29 free fermions in a nonomino

· · A · · ·
B C D E F G
· H · · I ·

A to I are unit squares. Spinless fermions fill the lowest 29 levels λₙ of the continuum −∇² in their union, which has hard walls. Bound each level and the total energy. Which level is sin πx sin πy?

Bounds are rounded outwards (lower ones down, upper ones up). Gaps and percentages come from the printed bounds.

With area 9, the Li–Yau bound on the sum is 2π×29²/9 ≥ 587.1. Cutting the region into rectangles, and freeing each side that isn't entirely wall, lowers every level. A rectangle's levels are π² times the sum of (half-waves/length)² along x and y:

piece | size | hard on | levels/π²
A | 1×1 | left, right, top | 1 + (1/2)² = 5/4; 1 + (3/2)² = 13/4; 2² + (1/2)² = 17/4; too high: 2² + (3/2)² = 25/4
B | 1×1 | left, bottom, top | (1/2)² + 1 = 5/4; (3/2)² + 1 = 13/4; (1/2)² + 2² = 17/4; too high: (3/2)² + 2² = 25/4
C, F | 1×1 | top | 0 + (1/2)² = 1/4; 1 + (1/2)² = 5/4; 0 + (3/2)² = 9/4; 1 + (3/2)² = 13/4; 2² + (1/2)² = 17/4; too high: 0 + (5/2)² = 25/4
D | 1×1 | bottom | 0 + (1/2)² = 1/4; 1 + (1/2)² = 5/4; 0 + (3/2)² = 9/4; 1 + (3/2)² = 13/4; 2² + (1/2)² = 17/4; too high: 0 + (5/2)² = 25/4
E | 1×1 | bottom, top | 0 + 1 = 1; 1 + 1 = 2; 0 + 2² = 4; too high: 1 + 2² = 5
G | 1×1 | right, bottom, top | (1/2)² + 1 = 5/4; (3/2)² + 1 = 13/4; (1/2)² + 2² = 17/4; too high: (3/2)² + 2² = 25/4
H, I | 1×1 | left, right, bottom | 1 + (1/2)² = 5/4; 1 + (3/2)² = 13/4; 2² + (1/2)² = 17/4; too high: 2² + (3/2)² = 25/4

Hard partitions raise every level:

piece | size | levels/π²
A, H, I | 1×1 | 1 + 1 = 2; 1 + 2² = 5; 2² + 1 = 5; too high: 2² + 2² = 8
BCDEFG | 6×1 | (1/6)² + 1 = 37/36; (1/3)² + 1 = 10/9; (1/2)² + 1 = 5/4; (2/3)² + 1 = 13/9; (5/6)² + 1 = 61/36; 1 + 1 = 2; (7/6)² + 1 = 85/36; (4/3)² + 1 = 25/9; (3/2)² + 1 = 13/4; (5/3)² + 1 = 34/9; (1/6)² + 2² = 145/36; (1/3)² + 2² = 37/9; (1/2)² + 2² = 17/4; (11/6)² + 1 = 157/36; (2/3)² + 2² = 40/9; (5/6)² + 2² = 169/36; 1 + 2² = 5; 2² + 1 = 5; (7/6)² + 2² = 193/36; (13/6)² + 1 = 205/36; too high: (4/3)² + 2² = 52/9

Crouzeix–Raviart levels μₙ on triangles of diameter at most h give 1/λₙ ≤ 1/μₙ + (0.1893h)² (Liu). This proves λ₃₂ ≥ 60, which lets the Lehmann–Goerisch method turn 31 piecewise polynomial Ritz functions into lower bounds. Level by level, there are four lower bounds and two upper ones:

n | ≥ cut | ≥ enclosing 6×3 box | ≥ Liu | ≥ Lehmann | ≤ Ritz | ≤ partitioned
1 | 2.46 | 1.37 | 7.24 | 7.30300 | 7.30303 | 10.15
2 | 2.46 | 2.19 | 8.06 | 8.12446 | 8.12449 | 10.97
3 | 2.46 | 3.56 | 9.46 | 9.52430 | 9.52433 | 12.34
4 | 9.86 | 4.66 | 13.06 | 13.12575 | 13.12577 | 14.26
5 | 12.33 | 5.48 | 14.74 | 14.80913 | 14.80915 | 16.73
6 | 12.33 | 5.48 | 15.02 | 15.08130 | 15.08132 | 19.74
7 | 12.33 | 6.85 | 16.51 | 16.58730 | 16.58732 | 19.74
8 | 12.33 | 7.95 | 17.14 | 17.23513 | 17.23515 | 19.74
9 | 12.33 | 8.77 | 19.64 | 19.73920 | 19.73921 | 19.74
10 | 12.33 | 10.14 | 22.09 | 22.24564 | 22.24568 | 23.31
11 | 12.33 | 10.96 | 25.60 | 25.79999 | 25.80003 | 27.42
12 | 12.33 | 10.96 | 28.27 | 28.50587 | 28.50593 | 32.08
13 | 19.73 | 11.24 | 29.11 | 29.34363 | 29.34368 | 37.29
14 | 22.20 | 12.33 | 29.89 | 30.13541 | 30.13546 | 39.76
15 | 22.20 | 14.25 | 31.43 | 31.73564 | 31.73573 | 40.58
16 | 22.20 | 14.25 | 36.17 | 36.54396 | 36.54408 | 41.95
17 | 32.07 | 14.53 | 38.51 | 38.97678 | 38.97706 | 43.05
18 | 32.07 | 16.72 | 39.18 | 39.64106 | 39.64133 | 43.87
19 | 32.07 | 17.82 | 41.07 | 41.50682 | 41.50712 | 46.34
20 | 32.07 | 17.82 | 42.31 | 42.72794 | 42.72818 | 49.35
21 | 32.07 | 18.64 | 42.78 | 43.19084 | 43.19110 | 49.35
22 | 32.07 | 18.64 | 43.96 | 44.38944 | 44.38973 | 49.35
23 | 32.07 | 19.73 | 45.39 | 45.82855 | 45.82888 | 49.35
24 | 32.07 | 20.01 | 45.96 | 46.39840 | 46.39875 | 49.35
25 | 39.47 | 21.93 | 47.31 | 47.79269 | 47.79311 | 49.35
26 | 41.94 | 21.93 | 48.81 | 49.34760 | 49.34812 | 49.35
27 | 41.94 | 23.30 | 48.81 | 49.34760 | 49.34812 | 49.35
28 | 41.94 | 23.30 | 50.53 | 51.16056 | 51.16123 | 52.92
29 | 41.94 | 24.39 | 52.87 | 53.61047 | 53.61154 | 56.21

Below, bracketing sums the cut and partitioned columns, and the finer Liu row and the last row sum theirs. The other rows are separate runs. Rows with a polynomial degree use Lehmann–Goerisch and Ritz, on meshes that are plain or graded towards the re-entrant corners. Liu's totals are compared with the last upper bound.

method | size | total ≥ | total ≤ | gap/upper | time
bracketing | 9 and 4 pieces | 666 | 1023 | 35% | –
Liu, h = 0.25 | 824 edges | 805.8 | – | 12% | 0.1 s
Liu, h = 0.063 | 13664 edges | 910.9 | – | 0.96% | 3.5 s
degree 2 | 249 functions | 795 | 943 | 16% | 60 ms
degree 3 | 589 functions | 909 | 923 | 1.5% | 0.1 s
degree 3, graded | 1201 functions | 914.4 | 921.3 | 0.75% | 0.2 s
degree 5, graded | 5181 functions | 919.7584 | 919.7647 | 0.00068% | 0.8 s

The function sin πx sin πy vanishes on every grid line, so 2π² = 19.739… is an exact level. Only the enclosure of λ₉ contains it, so it is that level, and simple. It has 9 nodal domains, which is all that Courant's theorem allows.